Contact forces on a line: energy bounds for AABB and AAABB with masses 1 : 4

Particles on a continuous line, at zero total momentum, have H = Σpᵢ²/2mᵢ − Σgᵢⱼ δ(xᵢ − xⱼ), with ħ = 1, masses m_A = 1 and m_B = 4, and couplings g_AA = 3, g_AB = 4 and g_BB = 1. Like particles are bosons. Bound the bottom E of the spectrum of AABB and AAABB, and test its stability.

Bounds given as decimals are rounded outwards (lower ones down, upper ones up), and decimal values of ε down. Percentages come from the printed numbers.

Pairs. If the kinetic energy is shared out as Σaᵢⱼpᵢⱼ², with pᵢⱼ conjugate to xᵢ − xⱼ, each attractive pair contributes at least −g²/4a. With μ the reduced mass, the naive a = 1/[2μ(N − 1)], for N particles, drops the pairs' overall motion, and Hall and Post's a = (mᵢ + mⱼ)/(2μΣm) does not. Their optimized version also mixes spectators' momenta into each pᵢⱼ (particles are numbered alphabetically). Percentages are gaps to the best upper bound, relative to its size.
For AABB, the attractive pairs AA, AB and BB get a = (1/3, 5/24, 1/12) and E ≥ −27/4 + 4 × (−96/5) − 3 = −1731/20 (83%), or a = (1/5, 5/16, 1/5) and E ≥ −45/4 + 4 × (−64/5) − 5/4 = −637/10 (35%). With p₁₂ = (p₁ − p₂)/2, p₁₃ = (p₁ − p₃)/2 − (1/5)p₂ − (3/20)p₄ and p₃₄ = (p₃ − p₄)/2, the shares can be a = (0.32132, 0.34626, 0.080332), rounded down, and E ≥ −56.33 (19%).
For AAABB, the attractive pairs AA, AB and BB get a = (1/4, 5/32, 1/16) and E ≥ 3 × (−9) + 6 × (−128/5) − 4 = −923/5 (106%), or a = (2/11, 25/88, 2/11) and E ≥ 3 × (−99/8) + 6 × (−352/25) − 11/8 = −6149/50 (37%). With p₁₂ = (p₁ − p₂)/2, p₁₄ = (p₁ − p₄)/2 − (5/23)(p₂ + p₃) − (4/23)p₅ and p₄₅ = (p₄ − p₅)/2, the shares can be a = (0.25925, 0.29685, 0.060606), rounded down, and E ≥ −111.02 (24%).

Orderings. Cut space into the orderings of the particles, and split each contact's g into shares y and y′ for the two orderings that meet there. In one ordering, give the particles numbers u that step up by y from left to right. Completing the squares |∂ᵢΨ + 2mᵢuᵢΨ|², with Σmu shifted to 0, absorbs those shares and leaves the energy ε = −2[Σmu² − (Σmu)²/Σm], so E ≥ min ε. One choice is y = g/2. Another is Barta's, 2mᵢuᵢ = −∂ᵢ ln ψ for ψ = exp(−Σκᵢⱼ|xᵢ − xⱼ|) with κ = μg, and then ε is ψ's local energy. Mirror images are counted together.
For AABB, κ = 3/2 (AA), 16/5 (AB) and 2 (BB).
ordering | ε for y = g/2 | 2mu from ψ | its ε
AABB | −641/20 | −79/10, −49/10, 22/5, 42/5 | −1089/20
ABAB | −464/5 | −79/10, −2, 3/2, 42/5 | −833/20
ABBA | −85/4 | −79/10, −2, 2, 79/10 | −63.41
BAAB | −493/4 | −42/5, −3/2, 3/2, 42/5 | −19.89
Halving is limited by BAAB, where u = (0, 2, 7/2, 11/2) and E ≥ −2[549/4 − (55/2)²/10] = −493/4 (161%). Barta's choice is limited by ABBA, and gives E ≥ −63.41 (34%).
For AAABB, κ = 3/2 (AA), 16/5 (AB) and 2 (BB).
ordering | ε for y = g/2 | 2mu from ψ | its ε
AAABB | −785/11 | −47/5, −32/5, −17/5, 38/5, 58/5 | −2362/25
AABAB | −1541/11 | −47/5, −32/5, 6/5, 3, 58/5 | −2154/25
AABBA | −515/11 | −47/5, −32/5, 6/5, 26/5, 47/5 | −562/5
ABAAB | −1807/11 | −47/5, −26/5, 0, 3, 58/5 | −1722/25
ABABA | −128 | −47/5, −26/5, 0, 26/5, 47/5 | −2378/25
BAAAB | −205 | −58/5, −3, 0, 3, 58/5 | −1066/25
Halving is limited by BAAAB, where u = (0, 2, 7/2, 5, 7) and E ≥ −2[949/4 − (77/2)²/11] = −205 (128%). Barta's choice is limited by AABBA, and gives E ≥ −562/5 (25%).

Best shares. Maximizing min ε, with y + y′ ≥ g at each contact, is a convex problem, whose solution is rounded here. The last column compares its multipliers with the orderings' probabilities in the best one-term trial state, each rounded so that they add up to 1. For AABB:
ordering | y | ε | probability
AABB | 1.5, 2.74, 0.5 | −48.02 | 0.334 / 0.309
ABAB | 3.06, 1.26, 0.82 | −48.02 | 0.316 / 0.338
ABBA | 3.18, 0.5, 3.18 | −48.06 | 0.263 / 0.228
BAAB | 0.94, 1.5, 0.94 | −47.95 | 0.087 / 0.125
So E ≥ −48.06, and with six decimals in y, E ≥ −48.02 (1.7%, 0.06 s).
For AAABB:
ordering | y | ε | probability
AAABB | 1.5, 1.5, 2.55, 0.5 | −90.69 | 0.166 / 0.156
AABAB | 1.5, 2.87, 1.45, 0.57 | −90.57 | 0.183 / 0.186
AABBA | 1.5, 2.99, 0.5, 3.43 | −90.66 | 0.326 / 0.292
ABAAB | 3.24, 1.13, 1.5, 0.69 | −90.94 | 0.147 / 0.174
ABABA | 3.31, 1.01, 1.01, 3.31 | −90.98 | 0.141 / 0.137
BAAAB | 0.76, 1.5, 1.5, 0.76 | −90.73 | 0.037 / 0.055
So E ≥ −90.98, and with six decimals in y, E ≥ −90.74 (1.0%, 0.03 s).

Upper bounds. The state exp(−Σ c × gap between neighbours) is continuous if each rate c depends only on the two groups that the gap separates, and an ordering then has weight Π1/c, as does its mirror image.
For AABB, ψ has c = 79/10 (A|ABB), 42/5 (B|AAB), 64/5 (AA|BB) and 99/10 (AB|AB), and the weighted mean of its unrounded ε gives E ≤ −45.69. Rates (7.4, 10, 12, 11) give −46.86, and a sum of six such terms gives −47.24 (1.2 s).
For AAABB, ψ has c = 47/5 (A|AABB), 58/5 (B|AAAB), 79/5 (AA|ABB), 73/5 (AB|AAB) and 96/5 (BB|AAA), and the weighted mean of its ε gives E ≤ −87.49. Rates (8.9, 14, 15, 16, 19) give −89.26, and a sum of six such terms gives −89.80 (1.5 s).

Result. The same method bounds the fragments, whose energies are the break-up thresholds. For AABB, −48.02 ≤ E ≤ −47.24. The thresholds obey E(AAB) ≥ −19.49, E(ABB) ≥ −18.82, E(AB) + E(AB) ≥ −12.80 and E(BB) + E(AA) ≥ −3.25, so AABB is stable by at least 27. For AAABB, −90.74 ≤ E ≤ −89.80. The thresholds obey E(AABB) ≥ −48.02, E(AAAB) ≥ −41.52, E(AAB) + E(AB) ≥ −25.89 and E(ABB) + E(AA) ≥ −21.07, and the rest are no lower than the last, so AAABB is stable by at least 41.